Ground-state bootstrap of coupled anharmonic modes

On the whole of ℝ², with ħ = 1, H = ½(p_x² + p_y²) + V and
  V = 0.5x² + 0.25x⁴ + 2y² + 0.1y⁴ + 0.5xy.
Bound the ground energy E₀ on both sides.

Bounds, including derived ones, are rounded outwards (lower ones down, upper ones up). Widths and growth factors come from the printed numbers, and keep two significant digits.

The ground state is invariant under (x, y) → (−x, −y). The partial derivatives of V are
  V_x = x³ + x + 0.5y
  V_y = 0.4y³ + 0.5x + 4y
Stationarity, ⟨[H, O]⟩ = 0, gives
  O = xp_x: ⟨p_x²⟩ = ⟨x⁴⟩ + ⟨x²⟩ + 0.5⟨xy⟩
  O = yp_y: ⟨p_y²⟩ = 0.4⟨y⁴⟩ + 0.5⟨xy⟩ + 4⟨y²⟩
  O = xp_y − yp_x: −⟨x³y⟩ + 0.4⟨xy³⟩ + 0.5⟨x²⟩ + 3⟨xy⟩ − 0.5⟨y²⟩ = 0
So E₀ = ⟨ε⟩, with ε = 0.75x⁴ + 0.3y⁴ + x² + xy + 4y².

Every state has ⟨O†O⟩ ≥ 0, and the ground state also has ⟨O†[H, O]⟩ ≥ 0, as O cannot lower its energy. For O = ∂_x + W, with a polynomial W, these are ⟨P⟩ ≥ 0 and ⟨N⟩ ≥ 0, where
  P = xV_x + W² − W_x, N = ½V_xx − 2WV_x + 0.5|∇W|², and likewise in the other variables.

From below:
  O = ∂_x + 1.2x + 0.16y: P₁ = x⁴ + 2.44x² + 0.884xy + 0.0256y² − 1.2
  O = ∂_y + 0.16x + 2y: P₂ = 0.4y⁴ + 0.0256x² + 1.14xy + 8y² − 2
  ε − 0.5P₁ − 0.5P₂ = 0.25x⁴ + 0.1y⁴ − 0.2328x² − 0.012xy − 0.0128y² + 1.6
This equals 1.54 + vᵀGv, where the positive pivots of G's Gaussian elimination show that it is a sum of squares:
  v = (y², xy, x², 1), G = [0.1, 0, −0.01, −0.0064; 0, 0.02, 0, −0.006; −0.01, 0, 0.25, −0.1164; −0.0064, −0.006, −0.1164, 0.06], pivots ≈ 0.10, 0.020, 0.25, 0.0028
Hence E₀ ≥ 1.54.

From above:
  O = ∂_x + 1.6x: N₃ = −3.2x⁴ − 1.7x² − 1.6xy + 1.78
  O = ∂_y + 2.1y: N₄ = −1.68y⁴ − 2.1xy − 16.2y² + 4.205
  −ε − 0.34N₃ − 0.25N₄ = 0.338x⁴ + 0.12y⁴ − 0.422x² + 0.069xy + 0.05y² − 1.65645
This equals −1.805 + vᵀGv:
  v = (y², xy, x², 1), G = [0.12, 0, −0.06, 0.025; 0, 0.12, 0, 0.0345; −0.06, 0, 0.338, −0.211; 0.025, 0.0345, −0.211, 0.14855], pivots ≈ 0.12, 0.12, 0.31, 0.0055
Hence E₀ ≤ 1.805.

Give weight 1 to x and y and weight 2 to each momentum. Both conditions, for all O up to a total weight, and stationarity, for products of two such O, form a semidefinite program in the moments. Its least and greatest ⟨H⟩ bound E₀, and its duals are checked exactly. The width between the bounds is relative to the zero-point energy, E₀ − min V ≈ 1.63.

constraints | free moments | lower | upper | width | seconds
⟨V⟩ with position moments only | 8 | −0.0001 | none | — | 0.02
weight 2, without ⟨O†[H, O]⟩ ≥ 0 | 7 | 1.549 | none | — | 0.02
weight 2 (8 operators) | 7 | 1.549 | 1.77 | 0.14 | 0.05
weight 3 (16 operators) | 15 | 1.63239 | 1.6378 | 0.0033 | 0.07
weight 4 (30 operators) | 24 | 1.63271918 | 1.632756 | 2.3×10⁻⁵ | 0.2
weight 5 (50 operators) | 39 | 1.63272012 | 1.63272014 | 1.2×10⁻⁸ | 0.8

Trial states give E₀ ≤ 1.6390 (Hartree product) and E₀ ≤ 1.63272013 (44 oscillator states a variable). The bootstrap's upper bound passes the first at weight 3.

With constraints left out at weight 3, each bound's distance from the opposite end of the best interval, [1.63272012, 1.63272013], grows by the factor in brackets:

restriction | lower | upper
momenta appear in no product | 1.6314 (×4.0) | 1.76 (×25)
no O above weight 2 mixes variables | 1.63237 (×1.1) | 1.6379 (×1.0)
⟨O†[H, O]⟩ ≥ 0 only to weight 2, stationarity kept | 1.549 (×250) | 1.77 (×27)
no O of weight 3 acts on x | 1.561 (×220) | 1.75 (×23)
no O of weight 3 acts on y | 1.620 (×39) | 1.651 (×3.6)

The same constraints bound other means. The further columns are uncertified.

mean of | certified at weight 3 | a loose optimum at weight 2, without ⟨O†[H, O]⟩ ≥ 0 | Hartree product state
x² | [0.3527, 0.3597] | 0.43 | 0.35
y² | [0.24360, 0.24380] | 0.25 | 0.24
xy | [−0.02523, −0.02438] | −0.033 | 0 within 10⁻⁴
x⁴ | [0.359, 0.374] | 0.18 | 0.35
p_x² | [0.7068, 0.7148] | 0.59 | 0.71

The covariance of x and y is in [−0.02523, −0.02438], so they are anticorrelated. The variance of x is at least 0.352, so the dipole sum rule makes its polarizability at least 4 × 0.352² ≥ 0.495. The harmonic approximation min V + ½Σω, with min V ≈ 0 and ω ≈ 0.96, 2.02, gives 1.49, which is provably too low.